The mixture A₄B₃ in a three-dimensional trap, with Gaussian forces

Four bosons A of mass 1 and three bosons B of mass 1 move in ℝ³, each with p²/2m + ½mx² (ħ = ω = 1). A pair at distance r has V = −0.5 exp(−r²) for AA, V = −2 exp(−r²) for AB and V = −exp(−r²) for BB. E is the ground-state energy.

Bounds, including those on the pairs' levels, are rounded outwards (lower ones down, upper ones up). The gap and percentages come from the printed numbers.

The total mass is 4 + 3 = 7. Post's identity makes H − 3/2 a sum of pair terms ½wp² + ½kr² + V, with k = mm′/7 and w = (m + m′)²/(7mm′). Bazley's projection certifies their levels.
pair | number | k | w | √(wk) | first order | level ≥
AA | 6 | 1/7 | 4/7 | 0.2857 | 0.4286 − 0.0962 | 0.3157
AB | 12 | 1/7 | 4/7 | 0.2857 | 0.4286 − 0.3849 | −0.2352
BB | 3 | 1/7 | 4/7 | 0.2857 | 0.4286 − 0.1925 | 0.1667
So E ≥ 1.5 + 6 × 0.3157 − 12 × 0.2352 + 3 × 0.1667 = 1.0719.

The internal kinetic energy of A₄ and B₃ can be reshared, since any normalized mix of pᵢ − P/N, pⱼ − P′/N′ and two species' relative momentum is conjugate to r, with P and P′ their total momenta. A share s from N bosons of total mass M gives like pairs w = 4s/M, and n unlike pairs √w = Σ√(s(N − 1)²/Mn) + √((M + M′)²/7MM′n). A gives 0.32 (was 4/7) to AA and 0.68 (was 3/7) to AB; B gives 0.69 (was 4/7) to AB and 0.31 (was 3/7) to BB (0.32 s to optimize).
pair | w, rounded down | √(wk) | first order | level ≥
AA | 0.32 × 1 ≥ 0.32000 | 0.2138 | 0.3207 − 0.1267 | 0.1662
AB | [√(0.68 × 3/16) + √(0.69 × 1/9) + √(7/144)]² ≥ 0.73006 | 0.3229 | 0.4844 − 0.3397 | −0.0849
BB | 0.31 × 4/3 ≥ 0.41333 | 0.2430 | 0.3645 − 0.2253 | 0.0481
Now E ≥ 1.5 + 6 × 0.1662 − 12 × 0.0849 + 3 × 0.0481 = 1.6227.

From above take exp(−½Σar²), with a = 0.23 for AA, 0.38 for AB and 0.29 for BB. A pair has ⟨r²⟩ = (3/2)R and ⟨exp(−r²)⟩ = (1 + R)^(−3/2), where R is its resistance in a network of conductances a. Modes within A have stiffness 4 × 0.23 + 3 × 0.38 = 2.06 and within B have stiffness 4 × 0.38 + 3 × 0.29 = 2.39. Energies are rounded up.
pair | R | (3/4)a(1/m + 1/m′) | (3/4)kR | ⟨V⟩ | all such pairs
AA | 2/2.06 ≈ 0.9709 | 0.3450 | 0.1041 | −0.1807 | 1.6104
AB | (3/4)/2.06 + (2/3)/2.39 + 1/4.560 ≈ 0.8623 | 0.5700 | 0.0924 | −0.7869 | −1.4940
BB | 2/2.39 ≈ 0.83682 | 0.4350 | 0.0897 | −0.4016 | 0.3693
With the centre of mass, E ≤ 1.9857.

So 1.6227 ≤ E ≤ 1.9857. The gap 0.3630 is 3.1% of the trial state's Σ|⟨V⟩| = 11.7, and resharing closed 60% of Post's. Gaussians of the unrounded widths overshoot the reshared levels by totals of 0.0264 for AA, 0.3045 for AB and 0.0313 for BB, leaving 0.0008 for the trial state's extra kinetic energy and rounding. Without the trap this state has internal energy −1.516 or less, so some of the atoms bind by themselves.

Changing only AB gives:
V for AB | A's share to AB | Post | reshared | upper
2 exp(−r²) | 0.22 | 11.670 | 12.011 | 13.142
−exp(−r²) | 0.54 | 5.894 | 5.947 | 6.157
−4 exp(−r²) | 0.82 | −11.933 | −9.551 | −9.131